Ground-state phase diagram of the Ising model on the centred rectangular lattice

The infinite centred rectangular lattice consists of the integer points (x, y) with x + y even, with metric R² = x² + 2y². Each site has a spin σ = ±1, and H = Σ J σᵢσⱼ + Σ Y σᵢσⱼσₖσₗ, counting each pair once, with couplings labelled by symmetry class. Y acts on every image of the 4-site cluster (0,0), (2,0), (1,1), (0,2) (4 per site).

class | R² | example | pairs per site
1 | 3 | (0,0) to (1,1) | 2
3 | 8 | (0,0) to (0,2) | 1

Bound the ground-state energy per site, E₀, for all real J₁, J₃ and Y.

With spatial averages C = ⟨σᵢσⱼ⟩ and U = ⟨σᵢσⱼσₖσₗ⟩, the energy per site is E = 2J₁C₁ + J₃C₃ + 4YU. An inequality that holds in every state of a small cluster can be averaged over all the cluster's symmetry images. That makes it a linear constraint on these moments in any configuration, periodic or not. Below, a, b, c, … are the values on a cluster's sites, in order, and brackets give the classes of their pairs.

On the triangle a (0,0), b (1,1), c (0,2) [ab, bc in class 1; ac in 3], ⟨(a−b+c)²⟩ = 3 − 4C₁ + 2C₃ ≥ 1, as the sum is odd, so L₁ = 1 − 2C₁ + C₃ ≥ 0.
On the sites of L₁, (a+b+c)² ≥ 1 gives L₂ = 1 + 2C₁ + C₃ ≥ 0.
On the 4-site cluster a (0,0), b (2,0), c (1,1), d (0,2), add these lines, whose means follow the arrows:
  −bc → −C₁
  −ad → −C₃
  abcd → U
Over 2⁴ states the least sum is −1, so L₃ = 1 − C₁ − C₃ + U ≥ 0.
On the sites of L₃, add:
  bc → C₁
  −ad → −C₃
  −abcd → −U
Over 2⁴ states the least sum is −1, so L₄ = 1 + C₁ − C₃ − U ≥ 0.
On a (0,0), b (2,0), c (1,1), d (0,2), e (2,2), add:
  ad + be → 2C₃
  −(abcd + abce + acde + bcde) → −4U
Over 2⁵ states the least sum is −2, so L₅ = 1 + C₃ − 2U ≥ 0.
On the sites of L₅, add:
  ad + be → 2C₃
  abcd + abce + acde + bcde → 4U
Over 2⁵ states the least sum is −2, so L₆ = 1 + C₃ + 2U ≥ 0.

These enclose a polytope with 5 vertices. As E is linear, its least value at a vertex bounds E₀ from below.

vertex | k with Lₖ = 0 | C₁ | C₃ | U | E
I | 1, 3, 4, 5 | 1 | 1 | 1 | 2J₁ + J₃ + 4Y
II | 1, 2, 5, 6 | 0 | −1 | 0 | −J₃
III | 2, 3, 4, 6 | −1 | 1 | −1 | J₃ − 2J₁ − 4Y
IV | 1, 3, 6 | 1/2 | 0 | −1/2 | J₁ − 2Y
V | 2, 4, 5 | −1/2 | 0 | 1/2 | 2Y − J₁

Periodic structures realize these:
I: σ = +1 everywhere.
II: σ = −1 only where x − y ≡ 0 mod 4 (2-site cell).
III: σ = −1 only where x ≡ 0 mod 2 (2-site cell).
IV: σ = −1 only where x − y ≡ 0, 2 mod 8 (4-site cell).
V: σ = −1 only where 3x − y ≡ 0, 2 mod 8 (4-site cell).

As all 5 are realized, the bound is always exact. A realized vertex is a ground state wherever no adjacent vertex (in brackets) is lower:
I: J₁ + J₃ + 2Y ≤ 0 (II), J₁ + 2Y ≤ 0 (III), J₁ + J₃ + 6Y ≤ 0 (IV), 3J₁ + J₃ + 2Y ≤ 0 (V).
II: J₁ + J₃ + 2Y ≥ 0 (I), J₃ ≥ J₁ + 2Y (III), J₁ + J₃ ≥ 2Y (IV), J₃ + 2Y ≥ J₁ (V).
III: J₁ + 2Y ≥ 0 (I), J₁ + 2Y ≥ J₃ (II), 3J₁ + 2Y ≥ J₃ (IV), J₁ + 6Y ≥ J₃ (V).
IV: J₁ + J₃ + 6Y ≥ 0 (I), 2Y ≥ J₁ + J₃ (II), J₃ ≥ 3J₁ + 2Y (III).
V: 3J₁ + J₃ + 2Y ≥ 0 (I), J₁ ≥ J₃ + 2Y (II), J₃ ≥ J₁ + 6Y (III).

The last table starts from the box in which each moment has its own range, and admits the Lₖ by cluster size. It counts the region's vertices and those that a structure realizes. The searches whose results were kept took 0.7 s.

inequalities | vertices | realized | relative volume
none | 8 | 2 | 6.00
up to 3 sites | 6 | 2 | 3.00
up to 4 sites | 6 | 2 | 1.67
up to 5 sites | 5 | 5 | 1.00